A four-state model of the inverse-distance sum at Cl in dichlorine, bounded by hand

Dichlorine, Cl₂, has a bond of 2.01 Å along z. Take the Coulomb Hamiltonian Ĥ of 10 electrons (24 more are frozen) in 8 orbitals: 5σg² 2πu⁴ 2πg⁴ of Hartree–Fock (RHF) in cc-pVTZ, and the span of their 3 most occupied MP2 natural virtuals. A is the inverse-distance sum at Cl, Σ1/r over the active electrons, with r measured from the Cl nucleus, averaged over the 2 such atoms (in a₀⁻¹).

Keep only the RHF determinant Φ and the normalized parts 5σg² → 5σu² of ĤΦ, 2πu → 3πu of AΦ and 5σg 2πg → 5σu 3πu of ĤΦ. In that order, rounding defines a finite model. With rows separated by semicolons, the energy above Φ's, in 0.01 Eh, is
H = [0, 12, 0, 17; 12, 82, 0, 14; 0, 0, 90, −13; 17, 14, −13, 133],
and A = 4.96287 + 0.001B, with
B = [0, 0, 79, 0; 0, 122, 0, 0; 79, 0, −28, 0; 0, 0, 0, 24].
Enclose ⟨B⟩ in the lowest eigenvector ψ of H, whose eigenvalue is E₀. Bounds are rounded outwards.

The bounds on s² and 2sΔ, and the second proof's energy U, are rounded up before they are used. Widths and the percentage come from the printed numbers.

Without its first row and column, H has Gershgorin discs that start at 82 − 14 = 68, 90 − 13 = 77 and 133 − 14 − 13 = 106. By interlacing, its second eigenvalue is at least β = 68. The discs of B give −107 ≤ B ≤ 122. A trial vector with mean energy U and variance σ² is within an angle of ψ whose sine s obeys s² ≤ σ²/(σ² + (β − U)²). If B has mean b and variance Δ² in it, splitting ψ along and across it gives b − 2sΔ − s²(b + 107) ≤ ⟨B⟩ ≤ b + 2sΔ + s²(122 − b).

Φ itself has U = b = 0, σ² = 12² + 17² = 433 and Δ² = 79² = 6241. So s² ≤ 433/(433 + 68²) ≈ 0.0857, 2sΔ ≤ 46.3, and ⟨B⟩ lies in [−56, 57].

First-order perturbation theory gives (1, −12/82, 0/90, −17/133), and 20 times that rounds to v = (20, −3, 0, −3). Then v·v = 418, Hv = (−87, −48, 39, −101) and Bv = (0, −366, 1580, −72), so U = −1293/418 ≈ −3.0933, σ² = 21595/418 − U² ≈ 42.094, b = 1314/418 ≈ 3.144 and Δ² = 2635540/418 − b² ≈ 6295. So s² ≤ 42.094/(42.094 + 71.093²) ≈ 0.00826, 2sΔ ≤ 14.5, and ⟨B⟩ lies in [−13, 19].

Correcting each entry but the first by its residual over H_ii − U gives (20, −3 + 57.3/85.1, −39/93.1, −3 + 110.3/136.1), and 5 times that rounds to v = (100, −12, −2, −11). Then v·v = 10269, Hv = (−331, 62, −37, 95) and Bv = (−158, −1464, 7956, −264), so U = −34815/10269 ≈ −3.390301, σ² = 123799/10269 − U² ≈ 0.56146, b = −11240/10269 ≈ −1.095 and Δ² = 65535892/10269 − b² ≈ 6381. So s² ≤ 0.56146/(0.56146 + 71.39²) ≈ 0.000111, 2sΔ ≤ 1.69, and ⟨B⟩ lies in [−2.8, 0.7].

A second proof needs no gap. If H + λB − L is positive, its mean in ψ gives λ⟨B⟩ ≥ L − E₀ ≥ L − U, with U = −3.3903 from the last v. Each L is just under the lowest eigenvalue of H + λB, found numerically, at the best of 12 round λ of each sign. For λ = 0.01 and L = −3.4053 that matrix is [3.4053, 12, 0.79, 17; 12, 86.6253, 0, 14; 0.79, 0, 93.1253, −13; 17, 14, −13, 136.6453]. Eliminating from the last row up, exactly but shown rounded, leaves [1.29034, 10.25826, 2.40733; 10.25826, 85.19093, 1.33192; 2.40733, 1.33192, 91.88852], then [1.22727, 10.22337; 10.22337, 85.17162], and finally 1.22727 − 10.22337²/85.17162 ≈ 0.0001. All pivots are positive, so ⟨B⟩ ≥ (−3.4053 + 3.3903)/0.01 = −1.5.

For λ = −0.01 and L = −3.3978 that matrix is [3.3978, 12, −0.79, 17; 12, 84.1778, 0, 14; −0.79, 0, 93.6778, −13; 17, 14, −13, 136.1578]. Eliminating from the last row up, exactly but shown rounded, leaves [1.27526, 10.25203, 0.83312; 10.25203, 82.73829, 1.33668; 0.83312, 1.33668, 92.43659], then [1.26775, 10.23998; 10.23998, 82.71896], and finally 1.26775 − 10.23998²/82.71896 ≈ 0.0001. All pivots are positive, so ⟨B⟩ ≤ (−3.3978 + 3.3903)/(−0.01) = 0.75.

The second proof's interval is 1.6 times narrower than the first proof's best. Together they put ⟨B⟩ in [−1.5, 0.7], and this model's ⟨A⟩ in [4.96137, 4.96357] a₀⁻¹. Diagonalization (uncertified) gives E₀ = −3.3945, a second eigenvalue of 77.7 against β = 68, and ⟨B⟩ = −0.373, of whose size the width is 590%. With all ¹Ag states of these orbitals, ⟨A⟩ would be 4.9616; the bounds cover neither the truncation nor the rounding.